The best shape of cluster for the spinless t–V model on the rectangular lattice at n = 1/2

Spinless fermions move on an infinite two-dimensional lattice. The bond vectors, in the lattice basis, are of two types:
  α (chains): (1,0), with t = 1, V = −0.5
  β (between chains): (0,1), with t = 0.7, V = −0.35
Each site has four bonds.

  H = Σ_bonds [−t T_ij + V q_i q_j],

with T_ij = c†_i c_j + h.c. and q_i = n_i − ½. There are n = 1/2 fermions per site, and e is the ground-state energy per site.

Which of these clusters of seven sites gives the highest lower bound on e? Sites are named by position, so 10 is the site at (1,0).
  (a) 00 01 02 03 04 05 10
  (b) 01 02 03 04 10 11 14
  (c) 00 01 02 11 20 21 30
  (d) 00 01 10 20 30 31 41
  (e) 01 11 20 21 22 31 41
  (f) 01 02 03 10 11 12 20
  (g) 00 01 02 10 11 12 21
  (h) 01 02 10 11 12 21 22
  (i) 00 01 10 11 20 21 30

Bounds are rounded outwards (lower ones down, upper ones up). Gaps come from the printed numbers.

Averaging a ground state over the lattice's symmetries keeps its energy and gives equivalent terms equal means. So if a cluster operator h has the same total coefficient, for each type of term, as one cell of H, then e = ⟨h⟩, which is at least the lowest level λ of h over all sectors of particle number. Particle–hole symmetry makes a chemical potential unnecessary. A cluster's means refer to the lowest state of h, or to a mixture if there are several. A cell has one α bond and one β bond, so with the sites numbered as listed, equal weights are:
cluster | bonds | shape | weight of a bond (α, β) | of a site
(a) | α 17, β 12 23 34 45 56 | path | 1, 1/5 | 1/7
(b) | α 16 47, β 12 23 34 56 | path | 1/2, 1/4 | 1/7
(c) | α 24 46 57, β 12 23 56 | tree | 1/3, 1/3 | 1/7
(d) | α 13 34 45 67, β 12 56 | path | 1/4, 1/2 | 1/7
(e) | α 12 24 46 67, β 34 45 | tree | 1/4, 1/2 | 1/7
(f) | α 15 26 47, β 12 23 45 56 | 4-ring, three dangling sites | 1/3, 1/4 | 1/7
(g) | α 14 25 36 57, β 12 23 45 56 | two 4-rings, one dangling site | 1/4, 1/4 | 1/7
(h) | α 14 25 46 57, β 12 34 45 67 | two 4-rings, one dangling site | 1/4, 1/4 | 1/7
(i) | α 13 24 35 46 57, β 12 34 56 | two 4-rings, one dangling site | 1/5, 1/3 | 1/7

Upper bounds come from trial states. Uncorrelated sites, filled at random, have energy 0. A Hartree–Fock state with about equal densities on all sites gives e ≤ −0.6751. Separate strips holding 7/8 of the bonds, in matrix-product states of bond dimension 50, give e ≤ −0.6449. A gap is the distance from a lower bound to −0.6751, relative to the energy 0.6751 gained over the uncorrelated sites.

N lists the particle numbers in one optimal mixture, with uncertified probabilities.
cluster | equal weights | optimized weights | gap | N | seconds
(a) | −1.2371 | −1.1127 | 65% | 3 (0.499), 4 (0.500), others (0.001) | 0.1
(b) | −1.1278 | −1.0935 | 62% | 3 (0.50), 4 (0.50) | 0.1
(c) | −1.0234 | −0.9588 | 42% | 2 (0.10), 3 (0.40), 4 (0.40), 5 (0.10) | <0.1
(d) | −1.0574 | −1.0395 | 54% | 3 (0.50), 4 (0.50) | <0.1
(e) | −0.9806 | −0.8157 | 21% | 2 (0.35), 3 (0.15), 4 (0.15), 5 (0.35) | <0.1
(f) | −0.9749 | −0.8774 | 30% | 3 (0.499), 4 (0.500), others (0.001) | 0.1
(g) | −0.8742 | −0.8121 | 20% | 1 (0.01), 3 (0.49), 4 (0.49), 6 (0.01) | <0.1
(h) | −0.8688 | −0.8123 | 20% | 1 (0.01), 3 (0.49), 4 (0.49), 6 (0.01) | <0.1
(i) | −0.8417 | −0.8139 | 21% | 3 (0.50), 4 (0.50) | <0.1

Cluster (g) is best after optimization, while with equal weights (i) is best. Reweighting helps (e) most, by 0.1649.

The weights of (a) round to
  h = −T_17 − 0.7 T_12 − 0.5 q_1 q_7 − 0.35 q_1 q_2.
With 0, 1, 2, … fermions the lowest levels are about −0.21, −1.113, −1.113, −1.113, −1.113, −1.113, −1.113, −0.21. The proved minimum gives e ≥ −1.1127.

For (g), h is the sum over rows of the coefficient times the average of the operators.
operators | equal share | mean at equal shares (uncertified) | optimized coefficient, rounded
T_ij on α bonds, total −1:
  T_14, T_36 | 1/2 | 0.76 | −0.03
  T_25 | 1/4 | 0.36 | −0.5
  T_57 | 1/4 | 0.83 | −0.47
T_ij on β bonds, total −0.7:
  T_12, T_23 | 1/2 | 0.46 | −0.02
  T_45, T_56 | 1/2 | 0.30 | −0.68
q_i q_j on α bonds, total −0.5:
  q_1 q_4, q_3 q_6 | 1/2 | −0.14 | −0.05
  q_2 q_5 | 1/4 | −0.02 | −0.26
  q_5 q_7 | 1/4 | −0.17 | −0.19
q_i q_j on β bonds, total −0.35:
  q_1 q_2, q_2 q_3 | 1/2 | −0.04 | −0.01
  q_4 q_5, q_5 q_6 | 1/2 | −0.01 | −0.34
The levels are about −0.21, −0.810, −0.809, −0.812, −0.812, −0.809, −0.810, −0.21. The proved minimum gives e ≥ −0.8123. A separate certificate, not shown, has less rounded coefficients, and its own minimum over all particle numbers gives −0.8121. Equal weights let ⟨T_57⟩ exceed ⟨T_25⟩ by 0.47, and the optimum brings both to about 0.57.

The gap 0.1370 of (g) splits among the terms of H by the difference of their uncertified means:
term | coefficient per site | mean in the bound | in the best trial state | part of the gap
T_ij on α bonds | −1 | 0.5687 | 0.5345 | 0.034
T_ij on β bonds | −0.7 | 0.4136 | 0.2605 | 0.107
q_i q_j on α bonds | −0.5 | −0.0698 | −0.0714 | 0.001
q_i q_j on β bonds | −0.35 | −0.0321 | −0.0170 | −0.005

Two shapes can share H, each adding its own λ. Pairing (g) with (a), (b), (c), (d), (e), (f), (h) or (i) gains nothing at this precision.

Result: −0.8121 ≤ e ≤ −0.6751, a gap of 20%. The lower bound comes from the separate certificate for cluster (g).

With V tripled, the optimized bounds become (a) −0.9220, (b) −0.9086, (c) −0.8413, (d) −0.8956, (e) −0.7843, (f) −0.8053, (g) −0.7593, (h) −0.7593 and (i) −0.7664, so now (g) and (h) tie for best.